Is there a gap in a qutrit chain with the moves 01 ↔ 20, 02 ↔ 22 and 10 ↔ 21?

Each site of an infinite chain has the states |0⟩, |1⟩, |2⟩, and H = Σhᵢ, where hᵢ acts on 2 consecutive sites as 3P₁ + 2P₂ + P₃ + 2P₄, with orthogonal projectors on
P₁: 2|01⟩ − 3|20⟩
P₂: |02⟩ − 3|22⟩
P₃: |10⟩ − |21⟩
P₄: the span of |11⟩, |12⟩
Bound Δ, the infimum of the positive spectrum over all finite defects and domain walls between zero-energy states.

All bounds are rounded outwards (lower ones down, upper ones up). The percentage width comes from the printed bounds, as does the percentage after “at least”, which is rounded down.

Up to period 3, the repeating pattern on which no term acts is 0.

Upper bounds. H maps a finite defect in such patterns only to other shapes and positions of it, and any positive level among these is at least Δ (z is the Bloch phase per step, tried at ±1). A search of hundreds of defects for low levels gave this example:
- …000 22221 000… reaches more than 1000 shapes. Keeping 3, 10, 40, 200, 1000 of them, always adding the narrowest neighbour (widths up to 5, 5, 5, 6, 7), and minimizing ⟨H²⟩/⟨H⟩, which ignores zero modes, gives Δ ≤ 2.85, 0.137, 0.1090, 0.10071, 0.100647, the last at z = 1.

On 3 sites, h₁+h₂ splits the strings on which it acts into connected classes:
001 011 020 201 220: [[60,0,−90,0,0], [0,190,0,−90,0], [−90,0,148,0,−39], [0,−90,0,195,−90], [0,0,−39,−90,252]]/65, eigenvalues 0.0244, 1.18, 2.89, 3.60, …
002 012 022 202 222: [[13,0,−39,0,0], [0,190,0,−90,0], [−39,0,130,0,−39], [0,−90,0,148,−39], [0,0,−39,−39,234]]/65, characteristic polynomial (x − 2)(1625x⁴ − 14625x³ + 39225x² − 27550x + 243), eigenvalues 0.00893, 1.08, 2, 3.60, …
010 021 100 200 210 221: [[185,−65,0,−180,0,0], [−65,91,0,0,0,−78], [0,0,65,0,−65,0], [−180,0,0,270,0,0], [0,0,−65,0,130,−65], [0,−78,0,0,−65,299]]/130, characteristic polynomial x(520x⁵ − 4160x⁴ + 11590x³ − 13340x² + 5979x − 675), eigenvalues 0, 0.166, 0.753, 1.22, 2.64, …
101 120 211: [[37,−36,−13], [−36,106,0], [−13,0,65]]/26, characteristic polynomial 13x³ − 104x² + 226x − 113, eigenvalues 0.713, 2.60, 4.69
102 122 212: [[7,−6,−5], [−6,38,0], [−5,0,25]]/10, characteristic polynomial 10x³ − 70x² + 133x − 48, eigenvalues 0.469, 2.61, 3.92
110 121: [[5,−1], [−1,5]]/2, eigenvalues 2, 3
111 (and 1 more with this spectrum): 4

Lower bounds. Let εₘ be the least nonzero level of m consecutive terms with open ends. Terms more than 1 apart commute, so their products are ≥ 0, and ‖h‖ ≤ 3. Squaring the block and adding its translates, as Knabe did, then gives Δ ≥ (mεₘ − 3)/(m − 1), which no length below makes positive. More flexibly, a semidefinite program makes Σᵢⱼhᵢhⱼ/(m − |i − j|) − γΣhᵢ/m + Y⊗1 − 1⊗Y ≥ 0 on the block, where Y acts on the excited states of m − 1 terms, within each class of strings that they connect. Over all translates Y cancels and only distant products are missing, so H² ≥ γH and Δ ≥ γ.
m | largest matrix | εₘ ≥ | in the class of | unknowns in Y | γ | seconds
2 | 6 | 0.00893 | 002 | 5 | fails (≈ −2.1) | 0.03
3 | 23 | 0.00931 | 0002 | 62 | fails (≈ −0.0095) | 0.06
4 | 77 | 0.00931 | 00002 | 741 | 0.0994 | 0.6
5 | 239 | 0.00931 | 000002 | 8544 | 0.100563 | 118

What mattered at m = 4. Each version of that inequality is limited by a worst block state (uncertified), whose products at distance 0, 1, … add up to about the best γ, in units of its energy. With Y = 0 it has <1, 3, 56, 41% of its energy on successive terms, whereas Y forces equal shares.
version | % of its energy in the leading parts of h | products by distance | γ
Y = 0 | P₁: 50, P₂: 44, P₄: 6, the rest: <1 | 2.502, −3.371, 0.118, 0.003 | none
no products beyond distance 1 | P₃: 63, P₂: 23, P₁: 8, P₄: 6 | 1.447, −1.560 | none
full | P₃: 72, P₂: 18, P₁: 9, P₄: 1 | 1.3719, −1.4065, 0.1278, 0.0063 | 0.0994

So 0.100563 ≤ Δ ≤ 0.100647, a width of 0.083% of the upper bound. The level ε₅ ≤ 0.00932, with ≈0, <1, 2, 51, 47% of its energy on successive terms, lies at least 90% below Δ: the ends put it inside the bulk gap.